A particle in a polyomino of 22 squares

· · A B · ·
C D E F G ·
H I J K L ·
M N O P Q ·
R · S T U V

A to V are unit squares. Bound the lowest eigenvalue λ of the continuum −∇² in the lettered region, with ψ = 0 on its walls. How much does λ rise when one square is removed?

Bounds, including those on each rise, are rounded outwards (lower ones down, upper ones up). Gaps and rises come from the printed bounds.

Enlarging the region lowers λ, so the enclosing 6×5 box gives λ ≥ π²(1/36 + 1/25) ≥ 0.6689. Rounding it into a disc of the same area 22 also lowers it (Faber–Krahn), so λ ≥ 2.4048²π/22 ≥ 0.8258. Along a wall-to-wall chord of length ℓ, the kinetic energy is at least π²/ℓ² per unit probability. Summed over the axis-parallel chords through a point, 1/ℓ² is 1/25 + 1/25 = 2/25 in E, F, J, K, O and P; 1/25 + 1/16 = 41/400 in C, G, H, L, M, Q, S and T; 1/16 + 1/16 = 1/8 in U; 1/25 + 1/9 = 34/225 in D, I and N; 1/25 + 1/4 = 29/100 in A and B; 1/16 + 1 = 17/16 in R and V. So λ ≥ 2π²/25 ≥ 0.7895.

The inscribed 5×3 rectangle CDEFGHIJKLMNOPQ gives λ ≤ 34π²/225 ≤ 1.492. A better trial state mixes the normalized ground states of three rectangles, each extended by zero: u₁ on CDEFGHIJKLMNOPQ (5×3, level 1.492), u₂ on EFGJKLOPQSTU (3×4, level 1.714) and u₃ on ABEFJKOPST (2×5, level 2.863). Where they overlap, (∫uᵢuⱼ, ∫∇uᵢ·∇uⱼ) is (0.652, 0.661) for u₁u₂; (0.668, 0.528) for u₁u₃; (0.753, 1.13) for u₂u₃. These are rounded to the safe side, and ψ = 10u₁ + 5u₂ + 2u₃ has ∫ψ² ≥ 235.98 and ∫|∇ψ|² ≤ 313.322, so λ ≤ 1.328.

Hersch's method gives each shared edge its own number p, and adds p∫ψ² over that edge to the energy on one side and −p∫ψ² on the other, which changes nothing in total. Each square then separates into intervals with these Robin coefficients at their ends (∞ at walls), and λ is at least the lowest square's level. The table gives each interval's two coefficients and its ground state, with rounded constants and coordinates measured within the square, and adds up the exact levels, each rounded down.

square | x ends: ground state | y ends: ground state | level ≥
A | (∞, 0.11): sin(1.64x) | (−1.49, ∞): sinh(1.27(1−y)) | 2.682 − 1.623 = 1.059
B | (−0.11, ∞): sin(1.50(1−x)) | (−1.36, ∞): sinh(1.08(1−y)) | 2.242 − 1.161 = 1.081
C | (∞, −0.97): sin(0.299x) | (−0.65, ∞): sin(0.990(1−y)) | 0.089 + 0.979 = 1.068
D | (0.97, −0.69): sinh(0.597x + 0.72) | (−0.48, ∞): sin(1.19(1−y)) | −0.357 + 1.407 = 1.050
E | (0.69, 0.1): cos(0.820x − 0.70) | (−0.39, 1.49): sin(0.614(1−y) + 0.39) | 0.673 + 0.377 = 1.050
F | (−0.1, 1.17): cos(0.833x + 0.12) | (−0.37, 1.36): sin(0.603(1−y) + 0.42) | 0.693 + 0.363 = 1.056
G | (−1.17, ∞): sinh(0.726(1−x)) | (−0.4, ∞): sin(1.26(1−y)) | −0.528 + 1.598 = 1.070
H | (∞, −1.02): sinh(0.245x) | (0.58, 0.65): cos(1.05y − 0.50) | −0.061 + 1.112 = 1.051
I | (1.02, −0.37): sin(0.473x + 0.43) | (0.41, 0.48): cos(0.909y − 0.42) | 0.223 + 0.826 = 1.049
J | (0.37, 0.08): cos(0.645x − 0.52) | (0.29, 0.39): cos(0.801y − 0.35) | 0.415 + 0.641 = 1.056
K | (−0.08, 0.81): cos(0.729x + 0.11) | (0.18, 0.37): cos(0.720y − 0.25) | 0.531 + 0.518 = 1.049
L | (−0.81, ∞): sin(0.741(1−x)) | (0.14, 0.4): cos(0.709y − 0.20) | 0.548 + 0.502 = 1.050
M | (∞, −0.76): sin(0.828x) | (2.98, −0.58): sin(0.607y + 0.20) | 0.686 + 0.368 = 1.054
N | (0.76, −0.73): sinh(0.721x + 1.8) | (∞, −0.41): sin(1.26y) | −0.520 + 1.575 = 1.055
O | (0.73, −0.03): cos(0.739x − 0.78) | (1.39, −0.29): sin(0.711y + 0.47) | 0.545 + 0.505 = 1.050
P | (0.03, 0.75): cos(0.794x − 0.038) | (0.86, −0.18): cos(0.653y − 0.92) | 0.631 + 0.425 = 1.056
Q | (−0.75, ∞): sin(0.845(1−x)) | (0.65, −0.14): cos(0.597y − 0.83) | 0.713 + 0.356 = 1.069
R | (∞, ∞): sin(πx) | (∞, −2.98): sinh(2.96y) | 9.869 − 8.787 = 1.082
S | (∞, −0.07): sin(1.52x) | (∞, −1.39): sinh(1.12y) | 2.325 − 1.266 = 1.059
T | (0.07, 0.71): cos(0.808x − 0.086) | (∞, −0.86): sin(0.639y) | 0.652 + 0.408 = 1.060
U | (−0.71, 2.98): sin(0.296(1−x) + 0.099) | (∞, −0.65): sin(0.990y) | 0.087 + 0.979 = 1.066
V | (−2.98, ∞): sinh(2.96(1−x)) | (∞, ∞): sin(πy) | −8.787 + 9.869 = 1.082

Hence λ ≥ 1.049, set by I and K. Subdividing tightens this. Each row below uses the optimal p on its grid for the lower bound, and Rayleigh–Ritz with piecewise biquadratic functions for the upper one. Graded parts grow as 1:3:5:… from both ends.

parts per side | numbers p | functions | lower | upper | gap/upper | time
1 | 32 | 65 | 1.054 | 1.119 | 5.8% | 9 ms
2 equal | 152 | 305 | 1.078 | 1.112 | 3.1% | 20 ms
4 equal | 656 | 1313 | 1.093 | 1.110 | 1.5% | 60 ms
8 equal | 2720 | 5441 | 1.1013 | 1.1080 | 0.60% | 0.3 s
8 graded | 2720 | 5441 | 1.1039 | 1.1075 | 0.33% | 0.3 s
16 graded | 11072 | 22145 | 1.1063 | 1.1074 | 0.099% | 1.6 s

The certificate's 1.049 closes 79% of the gap between Faber–Krahn's 0.8258 and the upper bound 1.1074.

Removing a square can only raise λ. The same method encloses the new level, here for seven of the squares, favouring the well-occupied ones, beside the (uncertified) probability that each held before. Rises are measured from [1.1063, 1.1074].

removed | probability | lower | upper | rise
D | 3.0% | 1.362 | 1.365 | 22% to 24%
E | 8.5% | 1.669 | 1.674 | 50% to 52%
J | 18% | 2.434 | 2.440 | 119% to 121%
K | 16% | 2.002 | 2.008 | 80% to 82%
N | 3.3% | 1.393 | 1.397 | 25% to 27%
O | 10% | 1.874 | 1.881 | 69% to 71%
P | 11% | 1.671 | 1.676 | 50% to 52%